A correlation in the hard-core lattice gas on a three-dimensional net with coordination 4 and 6

The infinite net has sites A, B, C and D in each cell (x,y,z). The bonds are A–A(1,0,0), A–B, A–D(0,0,−1), B–B(1,0,0), B–C(0,1,0), B–D, B–D(0,1,−1), C–C(1,0,0), C–D, D–D(1,0,0) and their translates, where a bare letter means cell 0. Each site holds n = 0 or 1 particles. The Boltzmann weight has a factor (1 − nᵢnⱼ) for each bond and (2/3)^nᵢ for each site. Bound ⟨nᵢnⱼ⟩ on sites A and A(2,0,0), averaged over the lattice's symmetries, in any periodic Gibbs state.

Bounds are rounded outwards (lower ones down, upper ones up), and the gaps between them come from the printed numbers.

Averaging over lattice symmetries keeps a state Gibbs. In a Gibbs state any finite set of free sites has Boltzmann probabilities given its boundary (the Dobrushin–Lanford–Ruelle equations), but the boundary's distribution is unknown. So any quantity's average lies between its least and greatest conditional mean, and terms that average to zero by symmetry may be added to it first. The tables give these conditional means, with one boundary state for each distinct row of means, and in each ⟨X⟩ is the wanted average. Boundary states that break an exclusion, or leave the free sites no allowed state, cannot occur and are left out.

Let site 0 = A be free, with the boundary 1 = A(1,0,0), 2 = A(−1,0,0), 3 = B, 4 = D(0,0,−1). Take X = n₁n₂, Y = n₀ and V = (n₁ + n₂)/2. By symmetry ⟨Y⟩ = ⟨V⟩.
boundary | odds 0:1 | X | Y | V | X + (5/7)(Y − V)
0000 | 3:2 | 0 | 2/5 | 0 | 2/7
0001 | 1:0 | 0 | 0 | 0 | 0
0100 | 1:0 | 0 | 0 | 1/2 | −0.357
1100 | 1:0 | 1 | 0 | 1 | 2/7
X is least at 0000, 0001 and 0100, so ⟨X⟩ ≥ 0. X + (5/7)(Y − V) is greatest at 0000 and 1100, so ⟨X⟩ ≤ 2/7.

Let sites 0 = A and 1 = A(1,0,0) be free, with the boundary 2 = A(−1,0,0), 3 = B, 4 = D(0,0,−1), 5 = A(2,0,0), 6 = B(1,0,0), 7 = D(1,0,−1). Take X = (n₀n₅ + n₁n₂)/2, Y = (n₀ + n₁)/2 and V = (n₂ + n₅)/2. By symmetry ⟨Y⟩ = ⟨V⟩.
boundary | odds 00:01:10 | X | Y | V | X + (10/29)(Y − V)
000000 | 3:2:2 | 0 | 2/7 | 0 | 20/203
000001 | 3:0:2 | 0 | 1/5 | 0 | 0.069
000100 | 3:0:2 | 1/5 | 1/5 | 1/2 | 0.097
001010 | 1:0:0 | 0 | 0 | 0 | 0
001100 | 1:0:0 | 0 | 0 | 1/2 | −0.172
100100 | 1:0:0 | 0 | 0 | 1 | −0.345
X is least at 000000, 000001 and three other rows, so ⟨X⟩ ≥ 0. X + (10/29)(Y − V) is greatest at 000000, so ⟨X⟩ ≤ 20/203.

Using every such identity gives a linear program for the boundary states' probabilities. Each row below adds one set of free sites, which replaces any that it contains. Gaps are relative to |⟨nᵢnⱼ⟩|, which is 0.053 at the Monte Carlo estimate.
region added | unknowns | ⟨nᵢnⱼ⟩ ≥ | ⟨nᵢnⱼ⟩ ≤ | gap | time
each single site | 36 | 0.000 | 0.286 | 540% | 0.02 s
A, A(1,0,0) | 41 | 0.000 | 0.095 | 179% | 0.02 s
A, B | 86 | 0.000 | 0.090 | 170% | 0.03 s
B, B(1,0,0) | 162 | 0.000 | 0.090 | 170% | 0.05 s
A, A(1,0,0), A(2,0,0) | 185 | 0.020 | 0.090 | 132% | 0.06 s
A, B, A(1,0,0) | 329 | 0.031 | 0.090 | 111% | 0.1 s
A, A(1,0,0), A(2,0,0), A(3,0,0) | 370 | 0.031 | 0.079 | 91% | 0.1 s
A, A(1,0,0), A(2,0,0), A(3,0,0), A(4,0,0) | 493 | 0.033 | 0.079 | 87% | 0.3 s
A, A(1,0,0), B(1,0,0), A(2,0,0), C(0,1,0), C(1,1,0), C(2,1,0) | 1,621 | 0.038 | 0.079 | 77% | 4 s

In row 7, the range is [0.000, 0.089] from one region and its own symmetries alone, [0.000, 0.080] with identities between single sites and [0.026, 0.079] with those between pairs. With the weight (2/3)^(nᵢ) changed to w^(nᵢ), row 7 gives [0.019, 0.035] at w = 1/3, [0.026, 0.057] at w = 1/2, [0.034, 0.097] at w = 4/5 and [0.036, 0.106] at w = 7/8.